Exact dimer ground states of a spin-½ chain with two dimers per cell

Each cell n ∈ ℤ has spins aₙ, bₙ, cₙ and dₙ of length ½ (ħ = 1), in that order. With Tₙ = aₙ + bₙ and Uₙ = cₙ + dₙ,

H = D + λV, D = Σₙ [0.5 Tₙ² + 0.5 Uₙ²], V = Σₙ [cₙ·Tₙ₊₁ + dₙ·Tₙ + bₙ·Uₙ + bₙ₊₁·Uₙ].

Singlets on these dimers have energy 0. Bracket the range −λ₋ ≤ λ ≤ λ₊ in which no state is lower.

Bounds are rounded outwards (lower ones down, upper ones up), but values after ≈ are rounded to the nearest. Percentages come from the printed bounds.

If C is a spin, or a sum of spins, outside a dimer of total spin T, and has length at most ℓ, then −r T²/2 ≤ C·T ≤ ℓ T²/2, with r = 1 for ℓ = ½ and ℓ + 1 otherwise, the triplet being the worst case. H ≥ 0 as long as each dimer's term in D pays for its terms in λV.

For λ > 0, the terms of V, grouped by dimer, obey (cₙ₋₁ + dₙ)·Tₙ ≥ −2 Tₙ²/2 and (bₙ + bₙ₊₁)·Uₙ ≥ −2 Uₙ²/2, so λ₊ ≥ 1/2. H is also the sum of the translates of

0.5 T₂² + 0.25 U₁² + 0.25 U₂² + λ[c₁·T₂ + d₂·T₂ + b₂·U₂ + b₂·U₁],

which on c₁…d₂ first turns negative at |λ| = 0.5657 for total spin 0, 0.5412 for 1 and 0.8081 for 2 (and no sooner for any other), so λ₊ ≥ 0.541.

Any state with ⟨λV⟩ < 0 wins once |λ| > ⟨D⟩/|⟨V⟩|. Trial states that gained little or nothing are left out. As a product state that repeats every two cells, couple c₁ + d₂ (spin 1) with b₂ to total spin ½, pointing up, so that, for example, ⟨c₁·b₂⟩ = −1/2, ⟨cᶻ₁⟩ = 1/3 and ⟨bᶻ₂⟩ = −1/6; likewise c₂ + d₃ with b₃, pointing down; point a₁ up and a₂ down. Per cell this has ⟨D⟩ = 53/36 and ⟨V⟩ = −20/9, so λ₊ ≤ 53/80 ≈ 0.6625. The best state of a finite run, with singlets elsewhere, gives λ₊ ≤ 0.6618 on a₁…d₂ (total spin 1), 0.6259 on c₁…d₃ (1) and 0.6079 on a₁…d₃ (1). Matrix-product states of bond dimension χ give λ₊ ≤ 1.7033/2.9836 ≤ 0.5709 (χ = 4) and 1.6235/2.8731 ≤ 0.5651 (χ = 8). Sharing each term among its copies in a cluster, equally or optimally, gives these lower bounds on λ₊:

best cluster tried of each length | equal shares | optimized | short of 0.5651 by | time
c₁…d₂ | 0.541 | 0.541 | 4.3% | 0.03 s
b₁…d₂ | 0.488 | 0.541 | 4.3% | 0.04 s
a₁…d₂ | 0.441 | 0.548 | 3.0% | 0.06 s
b₁…b₃ | 0.477 | 0.548 | 3.0% | 0.1 s
a₁…b₃ | 0.508 | 0.554 | 2.0% | 0.2 s
b₁…d₃ | 0.509 | 0.554 | 2.0% | 0.9 s
a₁…d₃ | 0.484 | 0.5584 | 1.2% | 5 s

So 0.5584 ≤ λ₊ ≤ 0.5651. The lower bound comes from the row a₁…d₃, and the upper from the state with χ = 8, by separate certificates that are not printed.

For λ < 0, the terms of −V, grouped by dimer, obey −(cₙ₋₁ + dₙ)·Tₙ ≥ −Tₙ²/2 and −(bₙ + bₙ₊₁)·Uₙ ≥ −Uₙ²/2, so λ₋ ≥ 1.

As a product state that repeats every cell, point a₁, b₁, c₁, d₁ up. Per cell this has ⟨D⟩ = 2 and ⟨V⟩ = 2, so λ₋ ≤ 1. So λ₋ = 1 exactly.